Bounds from concavity in the Hubbard model on a chain with triangles and four sites per cell at n = 1

Spin-½ electrons move on an infinite one-dimensional lattice with sites A, B, C and D in each cell. Each cell's bonds, with the far end's cell offset in brackets, are of five types:
  α: A–B
  β: A–C, A–D
  γ: C–D
  δ: C–C(1), D–D(1)
  ζ: D–C(1)
Coordination numbers are 3 for A, 1 for B, and 5 for C and D.

  H = −Σ_bonds t T_ij + Σ_sites U d_i,

with T_ij = Σ_σ (c†_iσ c_jσ + h.c.), n_i = n_i↑ + n_i↓ and d_i = n_i↑ n_i↓. Here t = 1 and U = 12. There is n = 1 electron per site, and e is the ground-state energy per site. What do energy bounds at other values of U prove about w = ⟨∂H/∂U⟩ per site, in any ground state at U = 12?

Bounds on e and w are rounded outwards (lower ones down, upper ones up). Gaps come from the printed numbers.

Here w = 0.25⟨d_i on A⟩ + 0.25⟨d_i on B⟩ + 0.5⟨d_i on C and D⟩, averaged over equivalent terms. The ground state at U = 12 is a trial state at any other U, so e(U) ≤ e(12) + (U − 12)w. A lower bound at a larger U therefore limits w from below, and one at a smaller U from above.

Lower bounds come from Anderson's argument. In a symmetry-averaged state equivalent terms have equal means, so one cell of H − μ Σ n_i has the same mean as any cluster operator h with the same total coefficient for each type of term. That mean is at least the lowest level of h over all particle numbers, or the sum of these if several clusters share h. The equivalent sites are C ~ D. The coefficients are optimized on the sites A0 C0 D0 C1 (I) and A0 B0 C0 D0 (II), and then on C0 D0 A1 B1 C1 D1 C2 D2, there with T_ij and S_i·S_j allowed on further pairs (S_i the spin at i), in 7 s a point. Sites are named by position, so B1 is site B of cell 1. Upper bounds are from matrix-product states of bond dimension up to 56. The gap between the two is given relative to the energy that the upper bound gains over uncorrelated sites, filled at random so as to minimize just the on-site terms. These have energy 0.

At U = 12, with sites numbered from 1 as listed, the coefficients on four sites, at μ = 7.08, round to
  h on I = −0.88 T_12 − 0.22 T_13 − 0.97 T_23 − 2 T_24 − T_34 + 2.18 d_1 + 11.19 d_2 − 0.01 d_3 + 12.81 d_4 − 1.75 n_1 − 6.25 n_2 − 0.2 n_3 − 7.64 n_4.
  h on II = −T_12 − 0.9(T_13 + T_14)/2 − 0.03 T_34 + 9.82 d_1 + 12 d_2 + 0.01(d_3 + d_4)/2 − 5.33 n_1 − 7.08 n_2 − 0.07(n_3 + n_4)/2.
With 0, 1, 2, … electrons the lowest levels are about 0.00, −9.31, −15.77, −17.543, −17.553, −17.544, −17.11, −12.62, −5.51 on I; 0.00, −7.54, −12.84, −12.980, −12.985, −12.986, −12.986, −8.89, −3.13 on II. The proved minima give e ≥ [−17.5532 − 12.9865 + 7.08 × 4]/4 ≥ −0.555. A separate certificate, not shown, has less rounded coefficients, and its own minima over all particle numbers give −0.553.

At U = 24, the coefficients on four sites, at μ = 13.15, round to
  h on I = −0.78 T_12 − 0.08 T_13 − 0.93 T_23 − 2 T_24 − T_34 + 1.75 d_1 + 20.99 d_2 + 26.37 d_4 − 1.59 n_1 − 11.37 n_2 − 0.06 n_3 − 14.63 n_4.
  h on II = −T_12 − 1.14(T_13 + T_14)/2 − 0.07 T_34 + 22.25 d_1 + 24 d_2 + 0.64(d_3 + d_4)/2 − 11.56 n_1 − 13.15 n_2 − 0.24(n_3 + n_4)/2.
The levels are about 0.00, −15.70, −26.93, −28.543, −28.550, −28.552, −28.37, −19.16, −6.19 on I; 0.00, −13.64, −24.94, −25.203, −25.234, −25.05, −24.78, −14.81, −3.01 on II. The proved minima give e ≥ [−28.5518 − 25.2345 + 13.15 × 4]/4 ≥ −0.297. A separate certificate with less rounded coefficients gives −0.296.

The table's other lower bounds, including all those on 8 sites, come from separate certificates that are not shown. Unless stated otherwise, what follows uses the better lower bound in each row.
U | lower bound, 4 sites | lower bound, 8 sites | upper bound | gap
0 | −1.908 | −1.586 | – | –
3 | −1.296 | −0.985 | – | –
6 | −0.918 | −0.632 | −0.527 | 20%
9 | −0.695 | −0.443 | – | –
12 | −0.553 | −0.336 | −0.292 | 15%
18 | −0.388 | −0.224 | – | –
24 | −0.296 | −0.167 | −0.151 | 11%
36 | −0.199 | −0.111 | – | –
48 | −0.150 | −0.083 | – | –

The chords from U = 12 are:
  to 0: w ≤ (−0.292 + 1.586)/12 ≤ 0.108
  to 3: w ≤ (−0.292 + 0.985)/9 ≤ 0.077
  to 6: w ≤ (−0.292 + 0.632)/6 ≤ 0.057
  to 9: w ≤ (−0.292 + 0.443)/3 ≤ 0.051
  to 18: w ≥ (−0.224 + 0.292)/6 ≥ 0.011
  to 24: w ≥ (−0.167 + 0.292)/12 ≥ 0.010
  to 36: w ≥ (−0.111 + 0.292)/24 ≥ 0.007
  to 48: w ≥ (−0.083 + 0.292)/36 ≥ 0.005
So 0.011 ≤ w ≤ 0.051, from U = 18 and 9. The trial state has 0.022 (uncertified). With four sites the range is 0.003 to 0.105.

At U = 6 the best chords go to 12 and 3: w ≥ (−0.336 + 0.527)/6 ≥ 0.031 and w ≤ (−0.527 + 0.985)/3 ≤ 0.153, against 0.069 in the trial state.
At U = 24 the best chords go to 36 and 18: w ≥ (−0.111 + 0.151)/12 ≥ 0.003 and w ≤ (−0.151 + 0.224)/6 ≤ 0.013, against 0.006 in the trial state.
Thus w falls by at least 0.018 from U = 6 to 24. Concavity also fills in the table: e(15) is at least the average of −0.336 and −0.224, so at least −0.280, and at most −0.292 + 3 × (0.051) ≤ −0.139.